A particle in a convex pentagon

The vertices are A(0, 0), B(5, 0), C(5, 3), D(2, 3) and E(0, 1). Bound the lowest eigenvalue λ of the continuum −∇² with hard walls.

Bounds are rounded outwards (lower ones down, upper ones up), and mean energies are rounded up. Gaps and errors come from the printed bounds.

Each side has a linear function d that vanishes on it, and a point's distance from it is d/|∇d|.

side | function | length | value at (3, 3/2) | length/distance
AB | d₁ = y | 5 | 3/2 | 10/3
BC | d₂ = 5 − x | 3 | 2 | 3/2
CD | d₃ = 3 − y | 3 | 3/2 | 2
DE | d₄ = x + 1 − y | 2√2 | 5/2 | 8/5
EA | d₅ = x | 1 | 3 | 1/3

The area is S = 13, the perimeter P = 14.828, and the last column adds up to Q = 8.7667. As d₁ + d₃ = 3, the inradius is R ≤ 3/(1 + 1) ≤ 1.500. With j = 2.4048255… the first zero of J₀, the classical inequalities for convex regions give:

name | inequality | bound
Hersch | λ ≥ (π/2R)² | 1.096
Makai | λ ≥ (πP/4S)² | 0.8025
Faber–Krahn | λ ≥ πj²/S | 1.397
Pólya–Szegő | λ ≤ j²Q/2S | 1.950
Pólya | λ ≤ (πP/2S)² | 3.211

Next, |∇ψ|² = (∂yψ)² + (∂xψ)². The longest chords in these directions are 3×(0, 1) (between D and (2, 0)) and 5×(1, 0) (between E and (5, 1)). On a chord t×v, the squared derivative along v costs at least π²/t², so λ ≥ π²(1/9 + 1/25) ≥ 1.491.

Barta's bound is the infimum of −∇²φ/φ for a positive φ. With φ = d₁ d₂ d₃^0.8 d₄^0.3 d₅^0.8 that ratio is

0.16/d₃² + 0.42/d₄² + 0.16/d₅² + 1.6/(d₁d₃) + 0.6/(d₁d₄) + 0.6/(d₂d₄) + 1.6/(d₂d₅) − 0.48/(d₃d₄) − 0.48/(d₄d₅).

Exact Bernstein coefficients on 12 triangles show it to be at least 1.21. At (2.9, 1.5), where d = (1.5, 2.1, 1.5, 2.4, 2.9), it is 1.220. This bound is below Faber–Krahn's.

Crouzeix–Raviart elements prove λ₂ ≥ 3.26, so Temple's bound is mean − variance/(3.26 − mean). The trial states are d₁d₂d₃d₄d₅ times a polynomial. The mean energy and variance below belong to the polynomial that is best for Temple, and Rayleigh's upper bound has its own.

degree | terms | mean | variance | Temple | Rayleigh | gap/Rayleigh | time
0 | 1 | 1.936 | 1.669 | 0.675 | 1.936 | 65% | 7 ms
1 | 3 | 1.7491 | 0.469 | 1.438 | 1.736 | 17% | 8 ms
2 | 6 | 1.7701 | 0.348 | 1.536 | 1.703 | 9.8% | 10 ms
4 | 15 | 2.023 | 0.498 | 1.620 | 1.693 | 4.3% | 20 ms
6 | 28 | 2.055 | 0.498 | 1.641 | 1.691 | 3.0% | 30 ms
8 | 45 | 2.024 | 0.4614 | 1.650 | 1.68970 | 2.3% | 40 ms

Lehmann–Goerisch with 376 quintic finite-element functions gives 1.689261 ≤ λ ≤ 1.689265. Measured from the latter, Temple's error at degree 8 is about 90 times Rayleigh's. At E, with 135.0°, ψ grows as r^1.33, but these polynomials as r².